An acceptor in a cubic valence band

The Luttinger parameters are γ₁ = 1, γ₂ = 0.05 and γ₃ = 0.3. With spin-3/2 matrices J, in effective atomic units, H = 0.5625p² − 0.05Σ_a p_a²J_a² − 0.3Σ_(a<b) p_ap_b(J_aJ_b + J_bJ_a) − 1/r. Enclose E, the lowest level with F_z = L_z + J_z ≡ 1/2 mod 4 and even parity, in the 3D continuum.

Bounds, including intermediate ones, are rounded outwards (lower ones down, upper ones up). Gaps and percentages come from the printed numbers.

The bands' inverse masses are 0.9 and 1.1 along [001], and 0.4 and 1.6 along [111]. The kinetic energy is ½p·Gp for a 12×12 matrix G, whose symmetric choice has eigenvalues 0.08902 (×4), 1.011 (×4), 1.8 (×2) and 2 (×2). The momenta commute, so −0.48iε_abc J_c + 0.33iε_abc J_c³ can be added to G_ab for free, which makes them 0.3957 (×4), 0.4080 (×4), 1.90125 (×2) and 2.49125 (×2).

The kinetic energy is at least 0.1975p², and the sector's lowest Coulomb level has n = 1, so E ≥ −1/(2·0.395·1²) ≥ −1.2659. From above, the trial function e^(−λr) with nℓ, m, spin = 1s, 0, 1/2 has ⟨H⟩ = 0.5λ² − λ, and λ = 1 gives E ≤ −0.5.

To prove E ≥ ε, show that H − ε has no negative eigenvalue. For a share t of the kinetic energy, write H − ε = [t(p² + λ²)/2 − 1/r] + W. The bracket is diagonal in the Sturmians, which are Coulomb functions with the common exponent λ and ⟨1/r⟩ = 1. Its entries are tλn − 1, with n = radial nodes + ℓ + 1, so only the first few are negative. W is a sum of squares ‖Xψ‖². Projecting each Xψ on a few Sturmians can only lower it, and leaves a finite matrix (Bazley–Fox).

Take t = 0.39, λ = 1.95 and ε = −0.7415, so that W = ½p·(G − 0.39)p + 0.0000125. Drop the last term, which is positive. Let c₁ to c₈ be ψ's coefficients on (nℓ, m, spin) = (1s, 0, 1/2), (2s, 0, 1/2), (3s, 0, 1/2), (3d, 2, −3/2), (3d, 1, −1/2), (3d, 0, 1/2), (3d, −1, 3/2), (3d, −2, −3/2). The bracket is nonnegative on all others, and on these it gives
  −0.2395c₁² + 0.521c₂² + 1.2815c₃² + 1.2815c₄² + 1.2815c₅² + 1.2815c₆² + 1.2815c₇² + 1.2815c₈².
Projected on n ≤ 2, the term in p·(G − t)p adds
  0.4461(c₁ − (√3/3)c₃ + (70√3/183)c₄ − (10√6/183)c₆ + (40√3/61)c₇ − (50√3/183)c₈)²
  + 0.8316(c₄ − 0.7082c₅ + 0.3377c₆ − 0.4036c₇ + 0.1682c₈)²
  + 0.1051(c₅ − 2.027c₆ + 0.5499c₇ + 0.9421c₈)²
  + 0.1088(c₆ − 0.08554c₇ − 0.4328c₈)²
  + 0.01885(c₇ − 0.1915c₈)²
  + 0.02178(c₈)².
The sum has the diagonal 0.207, 0.521, 1.43, 2.31, 1.80, 1.92, 2.04, 1.54. Eliminating c₈ down to c₁ gives the pivots 1.54, 2.01, 1.85, 1.69, 2.10, 1.37, 0.521, 0.010. With no negative pivots, E ≥ −0.7415.

Now every square is projected on n ≤ N + 1 and ℓ ≤ max ℓ + 1. The upper bound is Rayleigh–Ritz's on n ≤ N, with its own λ, and both are checked in interval arithmetic.
N | max ℓ | functions | λ | t | lower | upper | gap/binding | seconds, given λ
1 | 0 | 1 | 1.9 | 0.39 | −0.74 | −0.50 | 0.38 | 0.2
2 | 1 | 2 | 1.9 | 0.39 | −0.717 | −0.50 | 0.34 | 0.1
3 | 2 | 8 | 1.9 | 0.36 | −0.659 | −0.617 | 0.066 | 0.2
5 | 4 | 29 | 1.9 | 0.35 | −0.6420 | −0.6299 | 0.019 | 0.2
7 | 5 | 59 | 1.9 | 0.35 | −0.6370 | −0.6317 | 0.0084 | 0.2
10 | 6 | 156 | 3 | 0.14 | −0.6344 | −0.63264 | 0.0028 | 0.3
14 | 7 | 268 | 4 | 0.079 | −0.63334 | −0.63278 | 8.8e-4 | 0.7
20 | 8 | 640 | 5 | 0.05 | −0.63299 | −0.63283 | 2.5e-4 | 3
The binding energy obeys 0.63283 ≤ −E ≤ 0.63299, and relative gaps use its lower end. The earlier lower bounds fall short of the best upper one by 100% (G's least eigenvalue) and 17% (the worked projection).

Keeping only the lowest angular momenta, at N = 14 and the same λ, with t searched afresh:
max ℓ | its weight in ψ at N = 20 (uncertified) | lower | upper
0 | 0.8950 | −0.78 | −0.49
2 | 0.1019 | −0.6400 | −0.6263
4 | 0.0029 | −0.63375 | −0.63220

The best Ritz function's moments (uncertified), with the first trial's in brackets, are ⟨1/r⟩ ≈ 1.27 (1.00), ⟨r⟩ ≈ 1.23 (1.50), ⟨p²⟩ ≈ 1.99 (1.00), ⟨J_z⟩ ≈ 0.498 (0.500) and ⟨J_z²⟩ ≈ 0.453 (0.250).

Other levels, bounded the same way:
sector | level | lower | upper | level − E ≥ | ≤
F_z ≡ 3/2 mod 4, even | 1 | −0.63318 | −0.63280 | −0.00035 | 0.00019
F_z ≡ 3/2 mod 4, odd | 1 | −0.22549 | −0.22546 | 0.40734 | 0.40753
F_z ≡ 1/2 mod 4, odd | 1 | −0.22549 | −0.22546 | 0.40734 | 0.40753

Varying a factor on γ₂ and γ₃:
factor | binding at least | at most
0.3 | 0.50909 | 0.50929
0.6 | 0.53912 | 0.53934
0.9 | 0.60083 | 0.60114
1 | 0.63283 | 0.63299